Density-matrix bounds for HOSe as the Se–O bond stretches, (9e, 7o)

The model geometry is Cs, with these bond lengths in Å: Se–O 1.78; O–H 0.97. Angle: H–O–Se 107°. From there Se–O is set to r = 1.5, 1.78, 2.1, 2.6, 3, 3.6 and 4.4 Å, the pieces moving rigidly. At each point H is the Coulomb Hamiltonian of 9 electrons in the 7 natural orbitals of a ²A″ CASSCF/cc-pVDZ solution, with 17 inner orbitals (13 a′, 4 a″) kept full. This finite model is defined by its integrals in double precision, and its lower bounds say nothing about the continuum.

Orbitals at 1.78 Å (Cs labels; main atomic weights):
1 (a′): on O; O 2s 79%, O 2p 13%
2 (a″): π(Se–O); O 2p 85%, Se 4p 14%
3 (a′): σ(O–H); O 2p 67%, H 1s 28%
4 (a′): σ(Se–O); O 2p 65%, Se 4p 31%
5 (a″): π*(Se–O); Se 4p 86%, O 2p 14%
6 (a′): σ*(Se–O); Se 4p 54%, O 2p 24%, non-valence 12%
7 (a′): σ*(O–H); H 1s 59%, O 2p 22%, non-valence 12%

E(r) is H's lowest doublet eigenvalue, in millihartree (mEh) from −2475.211 hartree. The correlation energy will mean its depth below Φ, the high-spin determinant of these orbitals with most weight in that state. How do the lower bounds hold up along this path, and what do they prove about its shape?

Energy bounds are rounded outwards (lower ones down, upper ones up). The gaps and percentages that follow come from the printed numbers.

⟨H⟩ is linear in the one- and two-electron density matrices (the moments), so its minimum under conditions that every state obeys is a lower bound, here certified in interval arithmetic. The minimizing moments are called the optimum. With annihilators a, occupations n = a†a and their total N, ⟨B†B⟩ ≥ 0 for any linear combination B of monomials aa (D), a†a† (Q) or a†a (G). For aaa (T1) or a†aa (T2), the three-electron terms cancel in ⟨B†B + BB†⟩ ≥ 0. With S_z = S = 1/2, the sum rules are ⟨X(N↑ − 5)⟩ = ⟨X(N↓ − 4)⟩ = ⟨XS₊⟩ = 0 for X = 1 or a†a.

Full CI gives the trial state Ψ (²A″), which is numerically exact, so the gaps below are the lower bounds' own slack.
r | natural occupations | weight of Φ | correlation energy | E ≤
1.5 Å | 2.00 1.99 1.98 1.98 1.01 0.02 0.02 | 0.98 | 59.6 | 6.469
1.78 Å | 2.00 1.99 1.98 1.96 1.01 0.04 0.03 | 0.96 | 73.2 | −73.610
2.1 Å | 2.00 1.98 1.97 1.89 1.02 0.11 0.03 | 0.92 | 91.7 | −55.080
2.6 Å | 2.00 1.99 1.98 1.58 1.01 0.42 0.03 | 0.74 | 136 | −13.408
3 Å | 2.00 2.00 1.98 1.30 1.00 0.70 0.02 | 0.56 | 186 | −2.611
3.6 Å | 2.00 2.00 1.98 1.10 1.00 0.90 0.02 | 0.43 | 241 | 1.131
4.4 Å | 2.00 2.00 1.98 1.02 1.00 0.98 0.02 | 0.38 | 278 | 2.162
At 3 Å, 3.6 Å and 4.4 Å, Φ is a poor reference. It may lie well above the Hartree–Fock determinant, which would make the relative gaps there look smaller.

Lower bounds, with each gap as a share of the correlation energy:
r | DQ | DQG | DQG+T1 | DQG+T1+T2
1.5 Å | −196 (340%) | 3.98 (4.2%) | 5.226 (2.1%) | 6.351 (0.20%)
1.78 Å | −330 (350%) | −77.31 (5.1%) | −75.74 (2.9%) | −73.824 (0.29%)
2.1 Å | −393 (369%) | −60.16 (5.5%) | −58.12 (3.3%) | −55.326 (0.27%)
2.6 Å | −452 (322%) | −18.23 (3.5%) | −15.77 (1.7%) | −13.538 (0.096%)
3 Å | −481 (257%) | −6.37 (2.0%) | −4.053 (0.78%) | −2.660 (0.026%)
3.6 Å | −528 (220%) | −1.57 (1.1%) | 0.254 (0.36%) | 1.117 (0.0058%)
4.4 Å | −580 (209%) | −0.12 (0.82%) | 1.487 (0.24%) | 2.155 (0.0025%)
mean seconds | 0.3 | 0.6 | 1.1 | 9.0

Next is the DQG optimum, uncertified. An eigenvalue is the least value of a condition's mean square over B with coefficients of norm 1 (– if above −10⁻⁵). At 3.6 Å and 4.4 Å another doublet is so close that the optimum may resemble a mixture of states.
r | DQG gap | largest difference from Ψ's occupations | T1 eigenvalue | T2 eigenvalue | gap closed by T1
1.5 Å | 2.489 | 0.0014 | −0.0015 | −0.0021 | 50%
1.78 Å | 3.70 | 0.0037 | −0.0025 | −0.0038 | 42%
2.1 Å | 5.08 | 0.0083 | −0.0037 | −0.0064 | 40%
2.6 Å | 4.822 | 0.011 | −0.0053 | −0.0083 | 51%
3 Å | 3.759 | 0.020 | −0.0059 | −0.0092 | 62%
3.6 Å | 2.701 | 0.022 | −0.0060 | −0.0087 | 68%
4.4 Å | 2.282 | 0.014 | −0.0063 | −0.0087 | 70%

At 1.78 Å, Ψ has the leading weights |2222100⟩ 0.961, |2220120⟩ 0.012, |2121210⟩ 0.0095 (digits are occupations of that point's natural orbitals, in order). The DQG optimum violates T1, for example on orbitals 3 [σ(O–H)], 4 [σ(Se–O)], 6 [σ*(Se–O)] and 7 [σ*(O–H)]. Take B₁ = a₆↓a₃↓a₃↑ and B₂ = a₇↓a₄↓a₃↑ (braces are anticommutators).
rounded mean of | Ψ | DQG
{B₁†, B₁} = n₃↑n₃↓n₆↓ + (1−n₃↑)(1−n₃↓)(1−n₆↓) = 1 − n₃↑ − n₃↓ − n₆↓ + n₃↑n₃↓ + n₃↑n₆↓ + n₃↓n₆↓ | 0.0251 | 0.0263
{B₂†, B₂} = n₃↑n₄↓n₇↓ + (1−n₃↑)(1−n₄↓)(1−n₇↓) | 0.0044 | 0.0024
{B₁†, B₂} = [n₃↑ + (1−n₃↑)]a†₃↓a†₆↓a₇↓a₄↓ = a†₃↓a†₆↓a₇↓a₄↓ | 0.0098 | 0.0106
In the last column the cross term's size exceeds the Cauchy–Schwarz limit √(0.0263×0.0024) = 0.0079. For B = B₁ − 2B₂, ⟨B†B + BB†⟩ = 0.0263 + 4×0.0024 − 4×0.0106 = −0.0065, against 0.0035 in Ψ. Alone, this 2×2 block gains next to nothing.

That optimum also violates T2, for example on orbitals 3 [σ(O–H)], 4 [σ(Se–O)], 6 [σ*(Se–O)] and 7 [σ*(O–H)]. Take B₁ = a†₇↑a₆↓a₃↓ and B₂ = a†₇↑a₇↓a₄↓.
rounded mean of | Ψ | DQG
{B₁†, B₁} = n₃↓n₆↓(1−n₇↑) + (1−n₃↓)(1−n₆↓)n₇↑ = n₇↑ + n₃↓n₆↓ − n₃↓n₇↑ − n₆↓n₇↑ | 0.0251 | 0.0255
{B₂†, B₂} = n₄↓(1−n₇↑)n₇↓ + (1−n₄↓)n₇↑(1−n₇↓) | 0.0041 | 0.0027
{B₁†, B₂} = [(1−n₇↑) + n₇↑]a†₃↓a†₆↓a₇↓a₄↓ = a†₃↓a†₆↓a₇↓a₄↓ | 0.0098 | 0.0106
In the last column the cross term's size exceeds the Cauchy–Schwarz limit √(0.0255×0.0027) = 0.0083. For B = B₁ − 2B₂, ⟨B†B + BB†⟩ = 0.0255 + 4×0.0027 − 4×0.0106 = −0.0061, against 0.0023 in Ψ. Alone, this 2×2 block gains next to nothing.

At 2.1 Å, where the DQG gap is largest in mEh, Ψ has the leading weights |2222100⟩ 0.922, |2220120⟩ 0.038, |2121210⟩ 0.017. The DQG optimum violates T2, for example on orbitals 3 [σ(O–H)], 6 [σ*(Se–O)] and 7 [σ*(O–H)]. Take B₁ = a†₆↑a₇↓a₃↑ and B₂ = a†₆↓a₇↓a₃↓.
rounded mean of | Ψ | DQG
{B₁†, B₁} = n₃↑(1−n₆↑)n₇↓ + (1−n₃↑)n₆↑(1−n₇↓) = n₆↑ − n₃↑n₆↑ + n₃↑n₇↓ − n₆↑n₇↓ | 0.0021 | −0.0007
{B₂†, B₂} = n₃↓(1−n₆↓)n₇↓ + (1−n₃↓)n₆↓(1−n₇↓) | 0.0010 | −0.0008
{B₁†, B₂} = −[n₇↓ + (1−n₇↓)]a†₃↑a†₆↓a₆↑a₃↓ = −a†₃↑a†₆↓a₆↑a₃↓ | −0.0008 | −0.0023
The last column's −0.0008 for B₂ is already impossible, and the cross term makes it worse. For B = B₁ + B₂, ⟨B†B + BB†⟩ = −0.0007 − 0.0008 − 2×0.0023 = −0.0061, against 0.0015 in Ψ. Alone, this 2×2 block gives E ≥ −60.09, closing 1.4% of the gap.

That optimum also violates T1, for example on orbitals 3 [σ(O–H)], 4 [σ(Se–O)], 6 [σ*(Se–O)] and 7 [σ*(O–H)]. Take B₁ = a₆↓a₃↓a₃↑ and B₂ = a₇↓a₄↓a₃↑.
rounded mean of | Ψ | DQG
{B₁†, B₁} = n₃↑n₃↓n₆↓ + (1−n₃↑)(1−n₃↓)(1−n₆↓) = 1 − n₃↑ − n₃↓ − n₆↓ + n₃↑n₃↓ + n₃↑n₆↓ + n₃↓n₆↓ | 0.0567 | 0.0573
{B₂†, B₂} = n₃↑n₄↓n₇↓ + (1−n₃↑)(1−n₄↓)(1−n₇↓) | 0.0041 | 0.0021
{B₁†, B₂} = [n₃↑ + (1−n₃↑)]a†₃↓a†₆↓a₇↓a₄↓ = a†₃↓a†₆↓a₇↓a₄↓ | 0.0132 | 0.0158
In the last column the cross term's size exceeds the Cauchy–Schwarz limit √(0.0573×0.0021) = 0.0110. For B = B₁ − 3B₂, ⟨B†B + BB†⟩ = 0.0573 + 9×0.0021 − 6×0.0158 = −0.0186, against 0.0144 in Ψ. Alone, this 2×2 block gains next to nothing.

At 4.4 Å, Ψ has the leading weights |2222100⟩ 0.382, |2220120⟩ 0.359, |2221110⟩ 0.246. The DQG optimum violates T2, for example on orbitals 3 [σ(O–H)], 4 [σ(Se–O)], 6 [σ*(Se–O)] and 7 [σ*(O–H)]. Take B₁ = a†₆↓a₇↑a₃↓ and B₂ = a†₄↑a₇↑a₃↑.
rounded mean of | Ψ | DQG
{B₁†, B₁} = n₃↓(1−n₆↓)n₇↑ + (1−n₃↓)n₆↓(1−n₇↑) = n₆↓ − n₃↓n₆↓ + n₃↓n₇↑ − n₆↓n₇↑ | 0.0005 | 0.0007
{B₂†, B₂} = n₃↑(1−n₄↑)n₇↑ + (1−n₃↑)n₄↑(1−n₇↑) | 0.0010 | 0.0006
{B₁†, B₂} = −[n₇↑ + (1−n₇↑)]a†₃↓a†₄↑a₆↓a₃↑ = −a†₃↓a†₄↑a₆↓a₃↑ | −0.0001 | 0.0032
In the last column the cross term's size exceeds the Cauchy–Schwarz limit √(0.0007×0.0006) = 0.0006. For B = B₁ − B₂, ⟨B†B + BB†⟩ = 0.0007 + 0.0006 − 2×0.0032 = −0.0051, against 0.0017 in Ψ. Alone, this 2×2 block, the better of two tried, gives E ≥ −0.09, closing 1.3% of the gap.

One point's lower bound and another's upper bound enclose E(4.4 Å) − E(1.78 Å), which the trial energies put at 75.772.
conditions | at least | at most | width over that
DQG | −0.12 − (−73.610) = 73.49 | 2.162 − (−77.31) = 79.472 | 7.9%
DQG+T1 | 1.487 − (−73.610) = 75.097 | 2.162 − (−75.74) = 77.902 | 3.7%
DQG+T1+T2 | 2.155 − (−73.610) = 75.765 | 2.162 − (−73.824) = 75.986 | 0.29%
DQG proves that 1.78 Å is the lowest of these points in this orbital space, whereas DQ cannot rule out 1.5 Å, 2.1 Å, 2.6 Å, 3 Å, 3.6 Å or 4.4 Å.